Stability against breakup of charges (−2, +4, +1, −3) of masses (5, 1, 1, 1)

Four point charges move in continuous three-dimensional space, with H = Σ pᵢ²/2mᵢ + Σᵢ<ⱼ qᵢqⱼ/rᵢⱼ and ħ = 1. Particles 1 to 4 have charges −2, +4, +1, −3 and masses 5, 1, 1, 1. E is the bottom of the spectrum, at zero total momentum. Labels such as 12 name groups of particles. Is there a bound state, and by how much?

All bounds are rounded outwards (lower ones down, upper ones up). Percentages come from the printed numbers and, except the first trial function's, are rounded down.

By the HVZ theorem the continuum starts at the lowest breakup into two fragments. A trial energy proves binding only against lower bounds on those. A fragment with no attraction counts as 0, and a pair with attraction −g/r and ν = 1/mᵢ + 1/mⱼ has −g²/(2ν). Triples are bounded below by a verified local energy (Barta) or by their pairs. Upper bounds come from Gaussians or from their own breakups. Rounded outwards:
12: g = 8, ν = 1.2, energy [−26.667, −26.666]
13: g = 2, ν = 1.2, energy [−1.667, −1.666]
24: g = 12, ν = 2, energy −36
34: g = 3, ν = 2, energy −2.25
123: [−26.710, −26.666], not shown to be below its pair 12
124: [−43.638, −43.547], at least 20% below its pair 24
134: [−2.256, −2.250], not shown to be below its pair 34
234: [−36.050, −36.000], not shown to be below its pair 24

The breakups are:
fragments | their charges | energy
124 + 3 | −1, +1 | [−43.638, −43.547]
13 + 24 | −1, +1 | [−37.667, −37.666]
234 + 1 | +2, −2 | [−36.050, −36.000]
12 + 34 | +2, −2 | [−28.917, −28.916]
123 + 4 | +3, −3 | [−26.710, −26.666]
134 + 2 | −4, +4 | [−2.256, −2.250]
14 + 23 | −5, +5 | 0
The lowest is 124 + 3. If the lowest breakup has oppositely charged fragments, their 1/r tail binds them. Here every breakup is of that type. So the system is bound whatever a trial function gives.

A first trial function is exp(−Σ aᵢⱼrᵢⱼ²), with a₁₂ = 6.2, a₁₃ = 0.18, a₂₄ = 7.2, a₃₄ = 0.095 and the rest zero. Its kinetic energy is (3/2)Σaν ≈ (3/2)(6.2 × 1.2 + 0.18 × 1.2 + 7.2 × 2 + 0.095 × 2) ≈ 33.4. Each ⟨1/r⟩ is √(8/(πΩ)), where Ω is the pair's resistance in a network of conductances aᵢⱼ: Ω₁₂ = 0.1597, Ω₁₃ = 3.672, Ω₁₄ = 0.2947, Ω₂₃ = 3.722, Ω₂₄ = 0.1377, Ω₃₄ = 3.763. The potential energy is −8 × 3.993 − 2 × 0.8328 + 6 × 2.940 + 4 × 0.8271 − 12 × 4.300 − 3 × 0.8226 ≈ −66.7. The total, about −33.3, is 24% short of −43.638.

Sums of such Gaussians, with every aᵢⱼ locally optimized as a random search adds terms, under a growing cap on their widths, give in ball arithmetic the upper bounds U. Margins are relative, and rounded down.
Gaussians | U | margin below −43.638 | below −43.547 (no proof) | seconds
1 | −34.3 | −21.4% | −21.3% | 0.03
3 | −41.6 | −4.68% | −4.48% | 0.1
8 | −43.6 | −0.0871% | 0.121% | 0.3
20 | −43.911 | 0.625% | 0.835% | 1.2
60 | −43.996 | 0.820% | 1.03% | 3.0
200 | −44.005 | 0.841% | 1.05% | 12

U first passes −43.638 with 20 Gaussians. The system is bound, by at least 0.367. A separate splitting of H into triples gives E ≥ −44.62, so the binding energy is at most 1.08.

In the last trial state (⟨1/r⟩ is rounded so as to raise the energy, and ⟨r⟩ is uncertified):
pairs | qᵢqⱼ | ⟨1/r⟩ | ⟨r⟩ | ⟨r⟩ of the pair alone
12 | −8 | 5.5862 | 0.282 | 0.225
13 | −2 | 0.90482 | 1.65 | 0.900
14 | +6 | 3.2474 | 0.397 | –
23 | +4 | 0.86790 | 1.67 | –
24 | −12 | 5.1513 | 0.300 | 0.250
34 | −3 | 0.88373 | 1.68 | 1.00